Proving Temple's hypothesis for ¹A′, ³A′ and ³A″ in BHeH⁶⁺ (isosceles triangle with apex angle 90°, R = 1 bohr)

Two electrons move in the continuum around fixed nuclei: B and He are each a distance R from H, at an angle of 90°, where R = 1. In atomic units Ĥ = h₁ + h₂ + 1/r₁₂, with h = −∇²/2 − 5/r_B − 1/r_H − 2/r_He. Energies omit the nuclear repulsion, 2/1 + 5/1 + 10/1.4142 ≈ 14.071. The point group is Cs, with B at (0.45, 0, 0), H at (−0.38, −0.55, 0) and He at (−0.94, 0.28, 0). In each of the sectors ¹A′ (totally symmetric), ³A′ and ³A″ (transforming like z), the levels are E₀ ≤ E₁ ≤ …, with each multiplet counted once. How much repulsion must a bound on E₁ keep for Temple's inequality to bound E₀?

Bounds are rounded outwards (lower ones and ρ down, upper ones up). Gaps and widths come from the printed numbers, and the gaps are rounded up.

For a normalized ψ of K symmetrized correlated Gaussians, λ = ⟨Ĥ⟩ is an upper bound and r = (Ĥ − λ)ψ is the residual. If λ < ρ ≤ E₁, then (Ĥ − E₀)(Ĥ − ρ) ≥ 0, which gives Temple's E₀ ≥ λ − ‖r‖²/(ρ − λ). Even with half its kinetic energy, h is certified to stay above −30. So with T the electrons' kinetic energy and any s > 0, Ĥ + c ≥ (T + s)/2 for c = 60 + s/2. Dividing the product by Ĥ + c discounts the residual's short wavelengths, and gives the weighted bound E₀ ≥ λ − μ(ρ + c)/(ρ − λ) for a certified μ ≥ 2⟨r|(T + s)⁻¹|r⟩. Both norms are rounded up far enough to cover the rounding of λ.

The states of h below −2.6 are counted by the eigenvalues above 1 of its Birman–Schwinger kernel. Expanding that in 1518 Sturmians, with a bound on the rest, shows that eigenvalue number 14 is at most 0.971, so there are only 13: 9×a′ + 4×a″. Gaussian orbitals |i⟩ approximate those, and 8×a′ + 3×a″ more, marked °, allow for correlation. Bounds on their residuals prove h ≥ Σ eᵢ|i⟩⟨i| − 2.6(1 − P), where P projects on all 24. These are the main ones used below, with their radius about the centre of charge, their mean inverse distance from each kind of centre (which shows where they sit) and their e:

orbital | √⟨r²⟩ | ⟨1/r_B⟩ | ⟨1/r_H⟩ | ⟨1/r_He⟩ | e
1a′ | 0.558 | 4.99 | 1.01 | 0.71 | −14.934
2a′ | 0.909 | 1.11 | 1.47 | 1.71 | −7.075
3a′ | 1.02 | 1.23 | 1.27 | 0.94 | −5.605
1a″ | 1.03 | 1.31 | 0.91 | 0.72 | −5.314
4a′ | 1.4 | 1.33 | 0.68 | 0.54 | −4.776
5a′ | 1.2 | 1.15 | 0.90 | 1.47 | −4.544
6a′ | 1.4 | 0.87 | 1.04 | 0.84 | −3.637
2a″ | 1.5 | 0.78 | 0.76 | 0.83 | −3.439
7a′ | 1.9 | 0.66 | 0.70 | 0.72 | −3.197
3a″ | 1.7 | 0.70 | 0.70 | 0.59 | −3.024
9a′ | 2.2 | 0.64 | 0.62 | 0.50 | −2.772
4a″ | 2.2 | 0.66 | 0.53 | 0.46 | −2.694
11a′° | 1.4 | 1.45 | 0.94 | 1.35 | −2.031
5a″° | 1.3 | 1.45 | 0.97 | 0.85 | −1.095
16a′° | 1.4 | 1.79 | 0.92 | 1.16 | −0.489
7a″° | 1.4 | 2.01 | 0.84 | 0.65 | −0.460
17a′° | 0.80 | 4.15 | 1.78 | 0.98 | 2.821

Without repulsion a configuration has its bare energy, the sum of its e. A state with an electron outside P is only known to lie above −14.934 − 2.6 = −17.534, a ceiling on every bound from these orbitals. Bazley's projection restores part of the repulsion: by Cauchy–Schwarz, 1/r₁₂ is at least the operator that is (Q r₁₂ Q)⁻¹ on a set Q of configurations and 0 elsewhere, so that replacement lowers every level. A bound is set either by an eigenvalue of the matrix inside Q or by something left outside. Q starts from the lowest two configurations. Each later step adds the lowest one outside if that holds the bound down, and otherwise the one that gains most at that step. The first few give a certificate: with their bare energies D on a diagonal and a rounded matrix M ≥ Q r₁₂ Q, completing squares in D + M⁻¹ − x leaves as many negative ones as there are eigenvalues below x. That is done with the exact M⁻¹ and shown rounded, without terms under 0.0005, and rounding M and x can leave it a little below the table's row for the same configurations. The conclusions use each table's last row, and not these short certificates. Each table also shows how far below λ the two bounds on E₀ fall with that ρ, rounded up.

¹A′ has 17·18/2 (a′⊗a′) + 7·8/2 (a″⊗a″) = 181 configurations. With K = 128 (5.8 s), λ = −26.8978729, ‖r‖² = 3.64, s = 20, c = 70 and μ = 8.49×10⁻⁶.

added to Q | its bare energy | ρ set by | ρ | ρ − λ | Temple gap | weighted gap
nothing |  | 1a′ 2a′ | −22.009 | 4.8888729 | 0.745 | 0.0000834
(1a′)² | −14.934 − 14.934 = −29.868 | 1a′ 2a′ | −22.009 | 4.8888729 | 0.745 | 0.0000834
1a′ 2a′ | −14.934 − 7.075 = −22.009 | Q's matrix | −21.132 | 5.7658729 | 0.632 | 0.0000720
1a′ 5a′ | −14.934 − 4.544 = −19.478 | Q's matrix | −21.095 | 5.8028729 | 0.628 | 0.0000716
1a′ 7a′ | −14.934 − 3.197 = −18.131 | Q's matrix | −21.084 | 5.8138729 | 0.627 | 0.0000715
1a′ 17a′° | −14.934 + 2.821 = −12.113 | Q's matrix | −21.075 | 5.8228729 | 0.626 | 0.0000714
1a′ 11a′° | −14.934 − 2.031 = −16.965 | Q's matrix | −21.062 | 5.8358729 | 0.624 | 0.0000712
all 181 |  | Q's matrix | −21.000 | 5.8978729 | 0.618 | 0.0000706

Dropping the repulsion already gives ρ > λ. For the first three, with x = −21.096:

rows of M | rows of M⁻¹, to four decimals | diagonal of D + M⁻¹ − x
0.440  −0.081  −0.061 | 2.3309  0.1999  0.1540 | −6.4411
−0.081  1.161  −0.281 | 0.1999  0.9265  0.2116 | 0.0135
−0.061  −0.281  1.288 | 0.1540  0.2116  0.8299 | 2.4479

The quadratic form is about −6.441(v₁ − 0.031v₂ − 0.024v₃)² + 2.452(v₃ + 0.088v₂)² + 0.0006v₂². Outside Q nothing is below 1a′ 3a′ at −20.539, so E₁ ≥ −21.096, against the table's −21.095.

³A′ has 17·16/2 (a′⊗a′) + 7·6/2 (a″⊗a″) = 157 configurations. With K = 256 (22 s), λ = −21.067346, ‖r‖² = 2.42, s = 20, c = 70 and μ = 1.78×10⁻⁵.

added to Q | its bare energy | ρ set by | ρ | ρ − λ | Temple gap | weighted gap
nothing |  | 1a′ 3a′ | −20.539 | 0.528346 | 4.59 | 0.001667
1a′ 2a′ | −14.934 − 7.075 = −22.009 | 1a′ 3a′ | −20.539 | 0.528346 | 4.59 | 0.001667
1a′ 3a′ | −14.934 − 5.605 = −20.539 | 1a′ 4a′ | −19.710 | 1.357346 | 1.79 | 0.000660
1a′ 4a′ | −14.934 − 4.776 = −19.710 | Q's matrix | −19.603 | 1.464346 | 1.66 | 0.000613
1a′ 9a′ | −14.934 − 2.772 = −17.706 | Q's matrix | −19.583 | 1.484346 | 1.64 | 0.000605
1a′ 16a′° | −14.934 − 0.489 = −15.423 | Q's matrix | −19.564 | 1.503346 | 1.61 | 0.000598
1a′ 6a′ | −14.934 − 3.637 = −18.571 | Q's matrix | −19.551 | 1.516346 | 1.60 | 0.000593
all 157 |  | Q's matrix | −19.497 | 1.570346 | 1.55 | 0.000573

Dropping the repulsion already gives ρ > λ. For the first three, with x = −19.604:

rows of M | rows of M⁻¹, to four decimals | diagonal of D + M⁻¹ − x
1.194  −0.086  −0.090 | 0.8475  0.0670  0.0683 | −1.5575
−0.086  1.078  0.010 | 0.0670  0.9330  −0.0030 | −0.0020
−0.090  0.010  1.107 | 0.0683  −0.0030  0.9089 | 0.8029

The quadratic form is about −1.558(v₁ − 0.043v₂ − 0.044v₃)² + 0.806v₃² + 0.0009v₂². Outside Q nothing is below 1a′ 5a′ at −19.478, so E₁ ≥ −19.604, against the table's −19.603.

³A″ has 17·7 (a′⊗a″) = 119 configurations. With K = 256 (37 s), λ = −19.12778, ‖r‖² = 3.31, s = 20, c = 70 and μ = 3.68×10⁻⁵.

added to Q | its bare energy | ρ set by | ρ | ρ − λ | Temple gap | weighted gap
nothing |  | 1a′ 2a″ | −18.373 | 0.75478 | 4.39 | 0.00252
1a′ 1a″ | −14.934 − 5.314 = −20.248 | 1a′ 2a″ | −18.373 | 0.75478 | 4.39 | 0.00252
1a′ 2a″ | −14.934 − 3.439 = −18.373 | 1a′ 3a″ | −17.958 | 1.16978 | 2.83 | 0.00164
1a′ 3a″ | −14.934 − 3.024 = −17.958 | Q's matrix | −17.727 | 1.40078 | 2.37 | 0.00138
1a′ 5a″° | −14.934 − 1.095 = −16.029 | Q's matrix | −17.685 | 1.44278 | 2.30 | 0.00134
1a′ 7a″° | −14.934 − 0.460 = −15.394 | Q's matrix | −17.674 | 1.45378 | 2.28 | 0.00133
4a′ 2a″ | −4.776 − 3.439 = −8.215 | Q's matrix | −17.673 | 1.45478 | 2.28 | 0.00133
all 119 |  | Q's matrix | −17.662 | 1.46578 | 2.26 | 0.00132

Dropping the repulsion already gives ρ > λ. For the first three, with x = −17.729:

rows of M | rows of M⁻¹, to four decimals | diagonal of D + M⁻¹ − x
1.020  −0.193  −0.007 | 1.0032  0.1204  0.0056 | −1.5158
−0.193  1.609  −0.018 | 0.1204  0.6360  0.0074 | −0.0080
−0.007  −0.018  1.655 | 0.0056  0.0074  0.6043 | 0.3753

The quadratic form is about −1.516(v₁ − 0.079v₂ − 0.004v₃)² + 0.375(v₃ + 0.021v₂)² + 0.0014v₂². Outside Q nothing is below 1a′ 4a″ at −17.628, so E₁ ≥ −17.729, against the table's −17.727.

Below, E₀ is enclosed by λ and the smallest gap. Separate Ritz calculations bound E₁ from above. The width of E₀'s enclosure is given relative to the ionization energy (the ion's ground energy, from a separate trial function, less this level's upper bound: −14.928 + 26.897 = 11.969 for ¹A′, −14.928 + 21.067 = 6.139 for ³A′, −14.928 + 19.127 = 4.199 for ³A″).

sector | leading configurations of E₀ → E₁ (uncertified) | E₀ | width | E₁ | E₁ − E₀
¹A′ | (1a′)² (98%) → 1a′ 2a′ (96%) | [−26.8979435, −26.8978729] | 0.00059% | [−21, −20.956] | [5.897, 5.942]
³A′ | 1a′ 2a′ (98%) → 1a′ 3a′ (97%) | [−21.067919, −21.067346] | 0.0093% | [−19.497, −19.474] | [1.570, 1.594]
³A″ | 1a′ 1a″ (97%) → 1a′ 2a″ (98%) | [−19.12910, −19.12778] | 0.031% | [−17.662, −17.610] | [1.465, 1.520]

The second Ritz value of ψ's Gaussians, −20.898 in ¹A′ and −19.404 in ³A′, is above E₁ and would be a false ρ. The lowest triplet is ³A′, as the same methods give ³A″ ≥ −19.12910.